Hydrogen in a hard sphere with an axial octupole

In atomic units and without spin, H = ½p² − 1/r + 8(2z³ − 3x²z − 3y²z) in the continuum ball r < 1, with ψ = 0 at its wall. Enclose E, the lowest level with L_z = 2. Levels are counted within that sector.

Bounds are rounded outwards (lower ones and floors down, upper ones up). Gaps come from the printed numbers.

Split off U = 8(2z³ − 3x²z − 3y²z), which is at least −16 in the ball. The rest separates, and local energies bound its first levels:
level | orbital | at least | with U = −16
1 | 3d | 14.96 | −1.04
2 | 4f | 22.89 | 6.89
3 | 5g | 32.03 | 16.03
4 | 4d | 39.31 | 23.31
5 | 6h | 42.37 | 26.37

Try f = r²(1 − r)Y(2, 2), where Y(ℓ, m) are normalized spherical harmonics with Condon–Shortley signs.
  (2z³ − 3x²z − 3y²z)Y(2, 2) = r³[−(4√7/21)Y(3, 2) + (10√77/231)Y(5, 2)], and ⟨r³⟩ = 21/55.
With ⟨½p²⟩ = 18 and ⟨1/r⟩ = 3/2, E ≤ 18 − 1.5 ≤ 16.50, and the variance is 138.1. Temple's bound E ≥ ⟨H⟩ − variance/(ρ − ⟨H⟩) needs a floor ρ under level 2 but above ⟨H⟩, and 6.89 is too low.

To raise it, replace U by sU − 16(1 − s), so that every level rises with s. A floor ρ for one level then stays valid at larger s. There, each negative root of (H − ρ)v = μ(H − ρ)²v in a basis gives a floor ρ + 1/μ for one of the levels below (Lehmann). With 105 polynomials, and each s chosen beforehand from their Ritz values:
s | floor used | new floors, from level 1 | seconds, given the matrices
0.15 | 26.37 for level 5 | 1.36, 9.29, 18.43, 25.70 | 0.006
0.55 | 25.70 for level 4 | 7.68, 15.72, 24.80 | 0.006
1 | 24.80 for level 3 | 14.70, 22.97 | 0.007
With ρ = 22.97 as the floor for level 2, the single function f gives E ≥ 16.500 − 138.1/6.47 ≥ −5. Three orthogonal functions, each normalized, do better:
function | row of H | row of H² | coefficient
r²(1 − r)Y(2, 2) | 16.5000, 6.8756, −1.6596 | 410.306, 808.493, −86.298 | 50
r²(1 − r)(r − 7/10)Y(2, 2) | 6.8756, 46.3571, −1.0295 | 808.493, 3839.824, −116.507 | −11
r³(1 − r)Y(3, 2) | −1.6596, −1.0295, 26.1250 | −86.298, −116.507, 1070.353 | 1
That mixture has ⟨H⟩ ≈ 39178.8631/2622 ≈ 14.9424, ⟨H²⟩ ≈ 596045.111/2622 ≈ 227.325 and variance 4.05, so 14.43 ≤ E ≤ 14.95.

Lehmann's lower bound is Temple's for the best mixture. Here it and Ritz's upper bound use polynomials in r, x, y and z that vanish at the wall, and Δ ≈ 8.27 is the distance to level 2.
degree | functions | Lehmann from 22.97 | Ritz | gap/Δ | seconds, given the matrices
3 | 1 | −5 | 17 | 2.7 | 0.003
4 | 3 | 14.44 | 14.82 | 0.046 | 0.004
5 | 6 | 14.50 | 14.76 | 0.031 | 0.004
6 | 10 | 14.633 | 14.720 | 0.011 | 0.003
7 | 15 | 14.7046 | 14.7080 | 4.1e-4 | 0.004
9 | 28 | 14.70699 | 14.70754 | 6.7e-5 | 0.004
11 | 45 | 14.7074970 | 14.7074997 | 3.3e-7 | 0.005
The first floor, 6.89, is below E itself.

The best function has ⟨2z³ − 3x²z − 3y²z⟩ ≈ −0.0640 (f has 0), and its largest weights are 0.9728 on Y(2, 2), 0.0257 on Y(3, 2), 0.0014 on Y(5, 2), 3.4e-5 on Y(6, 2) and 1.5e-5 on Y(4, 2) (uncertified).

Scaling the applied field:
factor | steps in s | level 2's floor before | after | lower | upper
0.1 | 1 | 21.29 | 22.89 | 14.9648 | 14.9649
0.3 | 1 | 18.09 | 22.90 | 14.9437 | 14.9438
0.7 | 2 | 11.69 | 22.93 | 14.8390 | 14.8391
1 | 3 | 6.89 | 22.97 | 14.7074 | 14.7075
1.3 | 4 | 2.09 | 23.03 | 14.5325 | 14.5326